Handy–Bessis bounds for the potential 2/r − r² + 0.5r⁴ (three dimensions, ℓ = 1)

A particle in three dimensions has H = p² + V(r), with V = 2/r − r² + 0.5r⁴ and ħ = 2m = 1. Its angular momentum is ℓ = 1. Bound the lowest level of this sector, E₀.

Bounds, including derived ones, are rounded outwards (lower ones down, upper ones up). Widths come from the printed numbers.

The reduced radial function u obeys −u″ + Uu = Eu, with U = 2r⁻² + 2r⁻¹ − r² + 0.5r⁴, and vanishes at the origin like r². The lowest state has no node, so μₜ = ∫rᵗ Gu dr, with G = r², are the moments of a positive measure. For a test function Gh, (H − E)Gh = GR with
  R = −h″ − 4r⁻¹h′ + (0.5r⁴ − r² + 2r⁻¹ − E)h.
At E = E₀, ∫GRu dr = 0. Taking h = rᵗ gives
  0.5μₜ₊₄ − μₜ₊₂ − Eμₜ + 2μₜ₋₁ − t(t + 3)μₜ₋₂ = 0
With μ₀ = 1, in terms of E, μ₁, μ₋₁, μ₂ and μ₃,
  μ₄ = 2E − 4μ₋₁ + 2μ₂
  μ₅ = −4 + 2Eμ₁ + 8μ₋₁ + 2μ₃
  μ₆ = 20 + 4E − 4μ₁ − 8μ₋₁ + 4μ₂ + 2Eμ₂
  μ₇ = −8 + 36μ₁ + 4Eμ₁ + 16μ₋₁ − 4μ₂ + 4μ₃ + 2Eμ₃

Their Hankel matrix must be positive, also when weighted by r⁻¹. For instance,
  μ₂μ₄ − μ₃² = 2Eμ₂ + 2μ₂² − 4μ₂μ₋₁ − μ₃² ≥ 0
  μ₃μ₅ − μ₄² = −4E² − 8Eμ₂ − 4μ₃ + 16Eμ₋₁ + 2Eμ₁μ₃ − 4μ₂² + 16μ₂μ₋₁ + 2μ₃² + 8μ₃μ₋₁ − 16μ₋₁² ≥ 0
Where that fails, some h has R > 0, which the integral above forbids at E₀. At E = 4,
  h = r² − 5r + 6.6
  h′ = 2r − 5
  h″ = 2
  R = 0.5r⁶ − 2.5r⁵ + 2.3r⁴ + 5r³ − 10.6r² + 22r − 46.4 + 33.2r⁻¹
R is positive for r > 0, with minimum 0.11 at r ≈ 1.52. As h > 0 too, the local energy E + R/h exceeds E, and E₀ > 4 (Barta).
At E = 6,
  h = r⁴ − 8r³ + 21.6r² − 19.7r + 0.26
  h′ = 4r³ − 24r² + 43.2r − 19.7
  h″ = 12r² − 48r + 43.2
  R = 0.5r⁸ − 4r⁷ + 9.8r⁶ − 1.85r⁵ − 27.47r⁴ + 69.7r³ − 173.86r² + 305.4r − 256.96 + 79.32r⁻¹
R is positive for r > 0, with minimum 0.099 at r ≈ 1.93. Here h changes sign at r ≈ 0.0134 and 2.42. Kept only where h < 0, so that hR < 0, the test function is a trial state of energy below E, so E₀ < 6.
The table has the best bounds found as more moments are used, each with an exactly checked h. Diagonalization guides the search for E. The interval's width is relative to the first excitation energy in this sector, E₁ − E₀ ≈ 6.56.

moments up to | matrix size | E₀ | width | seconds
r⁴ | 3 | ≥ 1.2 | — | 0.03
r⁶ | 4 | ≥ 4.4 | — | 0.03
r⁸ | 5 | [4.4, 5.84] | 0.22 | 0.04
r¹⁰ | 6 | [5.31, 5.83] | 0.079 | 0.04
r¹² | 7 | [5.31, 5.424] | 0.017 | 0.06
r¹⁴ | 8 | [5.394, 5.420] | 0.0040 | 0.05
r¹⁶ | 9 | [5.3957, 5.4014] | 8.7×10⁻⁴ | 0.06
r²⁰ | 11 | [5.39977, 5.40002] | 3.8×10⁻⁵ | 0.1
r²⁴ | 13 | [5.399938, 5.3999480] | 1.5×10⁻⁶ | 0.2
r²⁸ | 15 | [5.39994423, 5.39994460] | 5.6×10⁻⁸ | 0.3

With moments up to r¹⁰: without the matrix weighted by r⁻¹, only E₀ ≥ 1.8 is found. Any positive factor may multiply both the measure and the test function, which changes the recursion. With moments up to r¹⁰, and factors scaled to the diagonalized state's size:

factor | E₀ | width
exp(−0.7r) | [5.20, 5.65] | 0.069
exp(−2r) | [5.20, 5.64] | 0.067
exp(−5r) | [4.98, 6.0] | 0.16
exp(−0.2r²) | [5.29, 5.51] | 0.034
exp(−0.6r²) | [5.384, 5.450] | 0.010
exp(−1.5r²) | [4.7, 5.87] | 0.18

With the factor exp(−0.6r²),
  R = −h″ + (2.4r − 4r⁻¹)h′ + (0.5r⁴ − 2.44r² + 6 + 2r⁻¹ − E)h
  0.5μₜ₊₄ − 2.44μₜ₊₂ + [1.2(2t + 5) − E]μₜ + 2μₜ₋₁ − t(t + 3)μₜ₋₂ = 0
At E = 5.38,
  h = r⁶ − 5r⁵ + 5.8r⁴ − 2r³ + 4.6r² + 10.6r + 22.75
  h′ = 6r⁵ − 25r⁴ + 23.2r³ − 6r² + 9.2r + 10.6
  h″ = 30r⁴ − 100r³ + 69.6r² − 12r + 9.2
  R = 0.5r¹⁰ − 2.5r⁹ + 0.46r⁸ + 11.2r⁷ + 3.168r⁶ − 50.92r⁵ − 4.573r⁴ + 170.096r³ − 196.978r² + 77.212r − 10.695 + 3.1r⁻¹
R is positive for r > 0, with minimum 0.036 at r ≈ 0.945. Also h > 0, so E₀ > 5.38.
At E = 5.47,
  h = r⁶ − 13r⁵ + 60r⁴ − 110r³ + 90r² − 68r − 37
  h′ = 6r⁵ − 65r⁴ + 240r³ − 330r² + 180r − 68
  h″ = 30r⁴ − 260r³ + 720r² − 660r + 180
  R = 0.5r¹⁰ − 6.5r⁹ + 27.56r⁸ − 23.28r⁷ − 86.47r⁶ + 73.51r⁵ + 289.7r⁴ − 44.38r³ − 1330.02r² + 1960.76r − 1055.61 + 198r⁻¹
R is positive for r > 0, with minimum 0.098 at r ≈ 1.28. Here h changes sign at r ≈ 2.83, so E₀ < 5.47.

moments up to | E₀ with this factor | width | seconds
r⁴ | ≥ 4.2 | — | 0.02
r⁶ | [4.6, 6.2] | 0.24 | 0.03
r⁸ | [5.20, 5.58] | 0.058 | 0.04
r¹⁰ | [5.384, 5.450] | 0.010 | 0.05
r¹² | [5.390, 5.4015] | 0.0018 | 0.05
r¹⁴ | [5.39968, 5.4015] | 2.8×10⁻⁴ | 0.05
r¹⁶ | [5.39974, 5.40002] | 4.3×10⁻⁵ | 0.06
r²⁰ | [5.3999420, 5.3999481] | 9.3×10⁻⁷ | 0.1
r²⁴ | [5.39994442, 5.39994457] | 2.3×10⁻⁸ | 0.2

Let E* be the lowest level for ℓ = 2. With test functions r³ exp(−0.6r²) h,
  R = −h″ + (2.4r − 6r⁻¹)h′ + (0.5r⁴ − 2.44r² + 8.4 + 2r⁻¹ − E)h
  0.5μₜ₊₄ − 2.44μₜ₊₂ + [1.2(2t + 7) − E]μₜ + 2μₜ₋₁ − t(t + 5)μₜ₋₂ = 0
  μ₄ = −16.8 + 2E − 4μ₋₁ + 4.88μ₂
  μ₅ = −4 − 21.6μ₁ + 2Eμ₁ + 12μ₋₁ + 4.88μ₃
  μ₆ = (−33740 + 6100E − 2500μ₁ − 12200μ₋₁ − 1616μ₂ + 1250Eμ₂)/625
At E = 7.54,
  h = r⁴ − 7r³ + 15r² − 11.4r + 8.9
  h′ = 4r³ − 21r² + 30r − 11.4
  h″ = 12r² − 42r + 30
  R = 0.5r⁸ − 3.5r⁷ + 5.06r⁶ + 11.38r⁵ − 21.69r⁴ − 26.604r³ + 13.184r² + 160.836r − 225.146 + 86.2r⁻¹
R is positive for r > 0, with minimum 0.072 at r ≈ 1.81. Also h > 0, so E* > 7.54.
At E = 8,
  h = r⁴ + 200r³ − 300r² − 350r − 700
  h′ = 4r³ + 600r² − 600r − 350
  h″ = 12r² + 1200r − 600
  R = 0.5r⁸ + 100r⁷ − 152.44r⁶ − 663r⁵ + 392r⁴ + 2376r³ + 512r² − 6380r + 3220 + 700r⁻¹
R is positive for r > 0, with minimum 49 at r ≈ 1.14. Here h changes sign at r ≈ 2.63, so E* < 8.
Moments up to r²⁴ put E* in [7.67599275, 7.67599286], and E* − E₀ in [2.27604818, 2.27604844].